Spin conditions in density-matrix bounds: the acetaldehyde enolate ion (H₂CCHO⁻) with C2–O at 1.8 Å, (8e, 7o)

The model geometry is planar Cs, with these bond lengths in Å: C1–C2 1.39; C2–O 1.25; C1–H1 1.09; C1–H2 1.09; C2–H3 1.14. Angles: O–C2–C1 131°, H1–C1–C2 121°, H2–C1–C2 121°, H3–C2–C1 111°. Dihedral: H1–C1–C2–O 0°. From there C2–O is set to 1.8 Å, the pieces moving rigidly. H is the Coulomb Hamiltonian of 8 electrons in the 7 natural orbitals of a CASSCF/def2-SVP solution, averaged equally over ³A′ and ¹A′, with 8 inner orbitals (8 a′) kept full. This finite model is defined by its integrals in double precision, and its lower bounds say nothing about the continuum.

Orbitals (Cs labels; main atomic weights):
1 (a′): σ(C1–H1); H1 1s 46%, C1 2p 40%
2 (a″): π(C1–C2, C2–O); C2 2p 46%, C1 2p 29%
3 (a′): σ(C2–O); O 2p 58%, C2 2p 31%
4 (a″): mixed π; O 2p 66%, C1 2p 30%
5 (a″): π*(C1–C2, C2–O); C2 2p 49%, C1 2p 37%
6 (a′): σ*(C2–O); O 2p 41%, C2 2p 35%
7 (a′): σ*(C1–H1); H1 1s 51%, C1 2p 27%

The determinant Φ with occupations |2221100⟩ and unpaired spins up lies at −151.9106 hartree. E is H's lowest triplet eigenvalue, in millihartree (mEh) from there, and −E will be called the correlation energy. How much does each way of imposing the spin tighten the lower bound, and can the bounds order the triplet and the singlet of this H?

Energy bounds are rounded outwards (lower ones down, upper ones up), unless marked ≈. The gaps and percentages that follow come from the printed numbers.

⟨H⟩ is linear in the one- and two-electron density matrices (the moments), so its minimum under conditions that every state obeys is a lower bound, here certified in interval arithmetic. The minimizing moments are called the optimum. With annihilators a, occupations n = a†a and their total N, ⟨B†B⟩ ≥ 0 for any linear combination B of monomials aa (D), a†a† (Q) or a†a (G). For aaa (T1) or a†aa (T2), the three-electron terms cancel in ⟨B†B + BB†⟩ ≥ 0. T2′ is ⟨B†B + CC†⟩ ≥ 0, where C is of type a†aa and B adds single annihilators to it.

Full CI (288 ³A′ functions) gives a state Ψ with the leading weights |2221100⟩ 0.904, |2201120⟩ 0.026, |2112110⟩ 0.024, |2211110⟩ 0.020, |2111210⟩ 0.0089, |0221102⟩ 0.0077 and occupations 1.980, 1.961, 1.892, 1.027, 1.008, 0.112, 0.020. Ψ proves E ≤ −102.183 and is numerically exact, so a lower bound's gap to that is its own slack. The lowest singlet (¹A′, led by |2222000⟩ 0.873, |2202020⟩ 0.029) is at most −223.358, the lowest quintet (⁵A″, led by |2121110⟩ 0.987, |0121112⟩ 0.0087) is at most 91.7 and the lowest septet (⁷A″, led by |1121111⟩ 0.848, |2111111⟩ 0.152) is at most 736.8.

With only ⟨X(N − 8)⟩ = 0, for X = 1 or a†a, every spin is admitted, so the singlet caps the bound at −223.358. ⟨X(S_z − 1)⟩ = 0 admits every S ≥ 1. ⟨S²⟩ = 2 on spin-averaged moments admits mixtures, such as 2/3 singlet and 1/3 quintet (2/3×0 + 1/3×6 = 2). Those trial states give 2/3×(−223.358) + 1/3×91.7 ≈ −118.3, which is below E and caps that bound. One can also fix ⟨S²⟩ together with any S_z of the triplet. In the top component, S_z = 1, which is Ψ's and has 5 ↑ and 3 ↓ electrons, ⟨S₋S₊⟩ = 2 − 1×2 = 0, so ⟨XS₊⟩ = 0 as well.

Lower bounds on E, with gaps over the correlation energy (– was not run):
imposed | moments | DQG | DQG+T1 | DQG+T1+T2′ | seconds | ⟨S²⟩ at DQG
no spin | 353 | −235.3 (130%) | −228.7 (124%) | −225.0 (120%) | 0.08/0.2/1.3 | 0.03
S², averaged | 353 | −163.2 (60%) | −135.6 (33%) | −129.8 (27%) | 0.07/0.2/1.1 | 2.00
S_z = 1 alone | 903 | −112.61 (10%) | −104.30 (2.1%) | – | 0.5/1 | 2.02
S², S_z = 0 | 903 | −163.2 (60%) | −135.4 (33%) | – | 0.4/0.8 | 2.00
S², S_z = 1, S₊ | 903 | −112.31 (9.9%) | −104.072 (1.8%) | −102.267 (0.082%) | 0.4/0.9/7.5 | 2.00

The top component closes 83% of the averaged DQG gap. In a true triplet, the projection theorem gives that component's n↑, n↓ = n/2 ± 1/2 ⟨s·S⟩ for an orbital with occupation n and spin s. At the DQG optima (uncertified):
orbital | n↑, n↓ in Ψ | top component | averaged n | averaged ⟨s·S⟩ | implied n↑, n↓
1 | 0.990, 0.990 | 0.989, 0.987 | 1.965 | 0.030 | 0.998, 0.968
2 | 0.997, 0.964 | 0.994, 0.919 | 1.792 | 0.221 | 1.007, 0.786
3 | 0.945, 0.946 | 0.939, 0.931 | 1.826 | 0.115 | 0.971, 0.856
4 | 0.998, 0.029 | 0.993, 0.069 | 1.504 | 0.605 | 1.055, 0.450
5 | 0.995, 0.014 | 0.931, 0.021 | 0.473 | 0.548 | 0.511, −0.038
6 | 0.064, 0.048 | 0.141, 0.062 | 0.405 | 0.456 | 0.431, −0.026
7 | 0.011, 0.009 | 0.014, 0.011 | 0.036 | 0.026 | 0.031, 0.005
No triplet has n₂↑ = 1.007, n₄↑ = 1.055, n₅↓ = −0.038 or n₆↓ = −0.026.

With S_z = 1 alone, the DQG optimum breaks ⟨XS₊⟩ = 0 for X = a†₅↓a₅↑.
term of XS₊ | Ψ | that optimum
a†₁↑a†₅↓a₅↑a₁↓ | 0.000 | 0.000
a†₂↑a†₅↓a₅↑a₂↓ | 0.000 | −0.001
a†₃↑a†₅↓a₅↑a₃↓ | 0.004 | 0.004
a†₄↑a†₅↓a₅↑a₄↓ | −0.001 | 0.000
n₅↓ − n₅↑n₅↓ | 0.002 | 0.010
a†₅↓a†₆↑a₆↓a₅↑ | −0.004 | −0.005
a†₅↓a†₇↑a₇↓a₅↑ | 0.000 | −0.001
sum | 0.001 (0 before rounding) | 0.007

Even in the top component, the DQG optimum violates T1, for example on orbitals 1 [σ(C1–H1)], 3 [σ(C2–O)] and 7 [σ*(C1–H1)]. For B = a₇↑a₃↓a₁↑ (braces are anticommutators), {B†, B} = n₁↑n₃↓n₇↑ + (1−n₁↑)(1−n₃↓)(1−n₇↑) = 1 − n₁↑ − n₃↓ − n₇↑ + n₁↑n₃↓ + n₁↑n₇↑ + n₃↓n₇↑ has the mean 0.001 in Ψ, but −0.006 in that optimum. Alone, this inequality gives E ≥ −111.95, closing 3.6% of the gap.

There too, the DQG optimum violates T2, for example on orbitals 1 [σ(C1–H1)] and 3 [σ(C2–O)]. For B = a†₁↓a₃↓a₁↑, {B†, B} = n₁↑(1−n₁↓)n₃↓ + (1−n₁↑)n₁↓(1−n₃↓) = n₁↓ − n₁↑n₁↓ + n₁↑n₃↓ − n₁↓n₃↓ has the mean 0.002 in Ψ, but −0.005 in that optimum. Alone, this inequality gives E ≥ −112.25, closing 0.6% of the gap.

With averaged moments, the DQG optimum violates T1, for example on orbitals 3 [σ(C2–O)] and 6 [σ*(C2–O)]. For B = a₆↓a₆↑a₃↑, {B†, B} = n₃↑n₆↑n₆↓ + (1−n₃↑)(1−n₆↑)(1−n₆↓) = 1 − n₃↑ − n₆↑ − n₆↓ + n₃↑n₆↑ + n₃↑n₆↓ + n₆↑n₆↓ has the mean 0.002 in the averaged Ψ, but −0.029 in that optimum.

The singlet is bounded with averaged moments and ⟨S²⟩ = 0. With the top component's bounds and the two trial energies, that encloses its height above the triplet.
conditions | singlet ≥ | at least | at most
DQG | −234.92 | −234.92 − (−102.183) = −132.737 | −223.358 − (−112.31) = −111.048
DQG+T1 | −228.37 | −228.37 − (−102.183) = −126.187 | −223.358 − (−104.072) = −119.286
DQG+T1+T2′ | −224.909 | −224.909 − (−102.183) = −122.726 | −223.358 − (−102.267) = −121.091
DQG proves that the singlet is the lower of the two in these orbitals, and the last rung pins the splitting to a width of 1.635, or 1.3% of the trial energies' difference.